Quantum bond vibrations in the anion of corannulene, C₂₀H₁₀⁻

In a Su–Schrieffer–Heeger model without Coulomb terms, 21 π electrons in all, each of spin ½, move on 20 carbon atoms, bonded along 1–2–3–4–5–6–7–8–9–10–11–12–13–14–15–16–17–18–19–20–12, 1–15, 3–17, 6–18, 9–19, 16–20. The one-electron matrix h has −t on each of the 25 bonds, and each t is the coordinate of its own untruncated oscillator, with the potential (t − 1)²/κ and the quantum ω. In units of an unstrained bond's hopping, κ = 0.6 and ω = 0.2. Enclose the ground energy E, counted from the free oscillators' zero-point energy.

Bounds are rounded outwards (lower ones down, upper ones up), and both terms of a bond's energy are rounded so as to lower it. The tables' gaps come from the printed numbers.

At t = 1, det(x + h) = (x + 1)(x³ − 3x² − x + 5)(x⁴ − x³ − 3x² + x + 1)²(x⁴ + 2x³ − 4x² − 5x + 5)². The occupied Hückel levels are −2.675, −2.095, −2.095, −1.539, −1.467, −1.467, −0.777, −0.777, −0.738, −0.738, 0.477, the last singly, which before rounding give −28.260. A Lewis structure that doubles 1–2, 3–17, 4–5, 6–18, 7–8, 9–19, 10–11, 12–20, 13–14, at t = 1.6, gives E ≤ −9·2.6 = −23.4.

At any geometry the electrons' energy is at least −tr|X| + μ, with X = h − μ, and tr|X| ≤ tr(A + XA⁻¹X)/2 for every matrix A > 0. That is quadratic in the t's, so H lies above a set of softened harmonic oscillators. For μ = 0 and a diagonal A, each atom adds −A/2. A bond gains −ct², with c the mean of 1/A on its two atoms, and its ground energy is −c/(1 − κc) + (ω/2)(√(1 − κc) − 1).
A = 2.2, as in McClelland's bound, gives E ≥ −20·1.1 − 25(0.625 + 0.0148) = −37.995. Better, take A = 2 on the ten atoms with two bonds and 2.4 on the ten atoms with three bonds:
five bonds of type 2–2: c = 1/2, 1 − κc = 7/10, energy −0.7143 − 0.0164
ten bonds of type 2–3: c = 11/24, 1 − κc = 29/40, energy −0.6322 − 0.0149
ten bonds of type 3–3: c = 5/12, 1 − κc = 3/4, energy −0.5556 − 0.0134
So E ≥ −(10·2 + 10·2.4)/2 − 5·0.7307 − 10·0.6471 − 10·0.569 = −37.8145.

From above, relaxing the bonds to t = 1 + κp, with p the bond order, moves the levels to −3.54, −2.81, −2.81, −2.09, −1.97, −1.97, −1.10, −1.07, −1.01, −1.00, 0.63, at an elastic cost of 4.920. From the unrounded levels, that determinant gives E ≤ −33.165, and mixing in states with one phonon and one electron–hole pair gives E ≤ −33.316 (0.2 s). The tables give upper minus lower bound relative to the upper bound's gain over Hückel, here 5.056. The choice A = |X|, with μ at the Fermi level, makes the inequality exact at one geometry, but here μ lies on the half-filled level, so |X| is singular. The first two rows are worked above, and the last bound is a separate certificate with a full matrix A.
A | E ≥ | gap
a number | −37.995 | 93%
by number of bonds | −37.8145 | 89%
optimized (20 ms) | −34.072 | 15%

The optimized A leaves frequencies of 0.61 to 0.86 times ω. Against the determinant it loses 0.907, 30% of that in the potential's minimum and 70% in zero-point energy, while the phonon admixture gains 0.151. Uncertified:
bonds | relaxed t | mean t in the lower bound
1–2, 13–14 | 1.42 | 1.43
1–15, 14–15 | 1.31 | 1.31
2–3, 12–13 | 1.35 | 1.31
3–4, 3–17, 11–12, 12–20 | 1.29 | 1.31
4–5, 10–11 | 1.48 | 1.43
5–6, 9–10 | 1.27 | 1.31
6–7, 8–9 | 1.36 | 1.31
6–18, 9–19 | 1.32 | 1.31
7–8 | 1.39 | 1.43
15–16 | 1.34 | 1.31
16–17, 16–20 | 1.30 | 1.30
17–18, 19–20 | 1.33 | 1.30
18–19 | 1.28 | 1.30

one change | range of relaxed t | E ≥, optimized A | E ≤ | gap
ω = 0.03 | as above | −33.436 | −33.193 | 4.9%
ω = 0.3 | as above | −34.378 | −33.377 | 20%
ω = 0.5 | as above | −34.937 | −33.484 | 28%
ω = 1 | as above | −36.198 | −33.695 | 46%
κ = 0.1 | 1.05 to 1.08 | −29.348 | −29.108 | 28%
κ = 0.2 | 1.10 to 1.15 | −30.322 | −29.954 | 22%
κ = 0.3 | 1.14 to 1.23 | −31.275 | −30.797 | 19%
κ = 1.2 | 1.51 to 2.00 | −39.552 | −38.335 | 12%
κ = 1.5 | 1.61 to 2.28 | −42.269 | −40.842 | 11%